Bounds on the magnetization curve of the mixed-spin (1/2, 1) Heisenberg antiferromagnet on the two-sublattice square-hexagon-dodecagon lattice, J = (3/4, 1/4, 1)

Spins 1/2 (A sites) and 1 (B sites) sit on the infinite square-hexagon-dodecagon lattice (4.6.12). Its 2D cell has twelve sites (A1 to A6, B1 to B6), and B5(0,1) is B5 shifted by (0,1) cells. Each cell's 18 bonds form three symmetry classes:
class 1, J₁ = 3/4: A1–B2, A2–B1, A3–B3, A4–B4, A5–B6, A6–B5 (making dimers)
class 2, J₂ = 1/4: A1–B1, A2–B2, A3–B5, A4–B6, A5–B4, A6–B3 (making dimers)
class 3, J₃ = 1: A1–B3, A2–B5(0,1), A3–B4, A4–B2, A5–B1(1,−1), A6–B6(−1,0) (making dimers)
H = Σ J Sᵢ·Sⱼ − h Σ Sᶻᵢ counts each bond once, with ħ = 1. Bound the ground-state energy per site e at every h ≥ 0, and the field h* at which all spins become polarized.

Decimal bounds and ranges are rounded outwards (lower ends down, upper ends up). Gaps come from the rounded bounds.

Let c₁, c₂, c₃ be the mean of ⟨S·S⟩ over each class, and m that of ⟨Sᶻ⟩, which by site letter is m = (1/2)m(A) + (1/2)m(B). Then e = (3/8)c₁ + (1/8)c₂ + (1/2)c₃ − hm. A piece with total spin T has Tᶻ ≤ T, so any rising line under its levels, plotted against T, is an operator inequality in Tᶻ. Averaged over the piece's symmetry copies, it holds for these means in any state. S₁, S₂, … are a piece's spins as listed, and a sum of spins shares its letter with its quantum number.

The bond A1–B2 has levels −1, 1/2 at T = 1/2, 3/2, so c₁ ≥ max[−1, (3/2)m(A) + (3/2)m(B) − 7/4].
The bond A1–B1 likewise gives c₂ ≥ max[−1, (3/2)m(A) + (3/2)m(B) − 7/4].
The bond A1–B3 likewise gives c₃ ≥ max[−1, (3/2)m(A) + (3/2)m(B) − 7/4].
(a) On the two-arm star {A1, B2, B3}, K = S₂+S₃ and T = S₁+K give S₁·K = (1/2)T(T+1) − (1/2)K(K+1) − 3/8. Its lowest level for each T is −1, −3/2, 1 at T = 1/2, 3/2, 5/2, and Tᶻ averages to m(A) + 2m(B). So
  c₁ + c₃ ≥ max[−3/2, (5/2)m(A) + 5m(B) − 21/4].
(b) On the three-arm star {A1, B1, B2, B3}, K = S₂+S₃+S₄ and T = S₁+K give S₁·K = (1/2)T(T+1) − (1/2)K(K+1) − 3/8. Its lowest level for each T is −1, −3/2, −2, 3/2 at T = 1/2, 3/2, 5/2, 7/2, and Tᶻ averages to m(A) + 3m(B). So
  c₁ + c₂ + c₃ ≥ max[−2, (7/2)m(A) + (21/2)m(B) − 43/4].
(c) On the square {A1, A2, B1, B2} (opposite corners first), K = S₁+S₂, L = S₃+S₄ and T = K+L give K·L = (1/2)T(T+1) − (1/2)L(L+1) − (1/2)K(K+1). Its lowest level for each T is −2, −3, −1, 2 at T = 0, 1, 2, 3, and Tᶻ averages to 2m(A) + 2m(B). So
  2c₁ + 2c₂ ≥ max[−3, 4m(A) + 4m(B) − 5, 6m(A) + 6m(B) − 7].

Minimizing e under these, with c₁ ≤ 1/2, c₂ ≤ 1/2, c₃ ≤ 1/2, |m(A)| ≤ 1/2 and |m(B)| ≤ 1, gives a broken line:
h | optimal c₁, c₂, c₃ | optimal m(A), m(B) | e ≥
0 to 3/8 | −1/2, −1/2, −1 | −1/2, 1 | −3/4 − (1/4)h
3/8 to 5/4 | −5/7, −1/2, −11/14 | −3/14, 6/7 | −81/112 − (9/28)h
5/4 to 11/4 | −3/4, −5/12, −3/4 | −1/6, 5/6 | −17/24 − (1/3)h
11/4 to 3 | −1/4, −1/4, −1/4 | 1/10, 9/10 | −1/4 − (1/2)h
above 3 | 1/2, 1/2, 1/2 | 1/2, 1 | 1/2 − (3/4)h
As e is concave in h, and its slope is at least −3/4, only the corners need proof, each by a positive combination of the inequalities:
  h = 0: e = (1/8)c₃ + (1/4)(c₁ + c₃) + (1/8)(c₁ + c₂ + c₃) ≥ −1/8 − 3/8 − 1/4 = −3/4
  h = 3/8: e = (1/16)(2c₃ − 3m(A) − 3m(B)) + (1/4)(c₁ + c₃) + (1/8)(c₁ + c₂ + c₃) ≥ −7/32 − 3/8 − 1/4 = −27/32
  h = 5/4: e = (1/8)(2c₃ − 3m(A) − 3m(B)) + (1/4)(c₁ + c₃) + (1/8)(c₁ + c₂ − 2m(A) − 2m(B)) ≥ −7/16 − 3/8 − 5/16 = −9/8
  h = 11/4: e = (1/8)(2c₁ − 3m(A) − 3m(B)) + (1/4)(2c₃ − 3m(A) − 3m(B)) + (1/8)(c₁ + c₂ − 2m(A) − 2m(B)) ≥ −7/16 − 7/8 − 5/16 = −13/8
  h = 3: e = (3/16)(2c₁ − 3m(A) − 3m(B)) + (1/16)(2c₂ − 3m(A) − 3m(B)) + (1/4)(2c₃ − 3m(A) − 3m(B)) ≥ −21/32 − 7/32 − 7/8 = −7/4

Trial states give upper bounds. In the cone state the spins have azimuth 0° at A1, 0° at A2, 0° at A3, 0° at A4, 0° at A5, 0° at A6, 180° at B1, 180° at B2, 180° at B3, 180° at B4, 180° at B5, 180° at B6 in every cell, and one polar angle θ. So e ≤ −(1/2) sin²θ + (1/2) cos²θ − (3/4)h cos θ, which is least at cos θ = (3/8)h, up to 1.
State 1 has all spins up: c₁ = 1/2, c₂ = 1/2, c₃ = 1/2 and m = 3/4, so e ≤ 1/2 − (3/4)h.

The pieces are added one at a time below. Gaps are relative to 0.500, the size of the trial energy at h = 0. The last column is what the inequalities allow once e is at most the trial energy, before that is rounded.
h | e ≥ from bonds | with (a) | with (b) | with (c) | e ≤ | gap | m over its saturated value
0 | −1.000 | −0.813 | −0.750 | −0.750 | −0.500 (cone) | 50% | ≤ 0.55
0.5 | −1.125 | −0.938 | −0.886 | −0.884 | −0.535 (cone) | 70% | ≤ 0.65
1 | −1.250 | −1.084 | −1.053 | −1.045 | −0.640 (cone) | 81% | ≤ 0.74
1.5 | −1.375 | −1.250 | −1.219 | −1.209 | −0.816 (cone) | 79% | 0.05 to 0.83
2 | −1.500 | −1.417 | −1.389 | −1.375 | −1.062 (cone) | 63% | 0.20 to 0.92
2.5 | −1.625 | −1.584 | −1.570 | −1.542 | −1.378 (cone) | 33% | 0.33 to 0.99

Above h = 3 the lower bound equals the polarized state's energy, so h* ≤ 3. The cone is lower than that state up to h = 8/3. Small tilts εu, with u = 2, 2, 2, 2, 2, 2, −1, −1, −1, −1, −1, −1 on A1, A2, A3, A4, A5, A6, B1, B2, B3, B4, B5, B6, do better. As Σ(uᵢ − uⱼ)² is 54, 54 and 54 by class, they change a cell's energy by ε²/2 times hΣSᵢuᵢ² − ΣJSᵢSⱼ(uᵢ − uⱼ)² = 18h − 54, which is negative for h < 3. So h* = 3 exactly.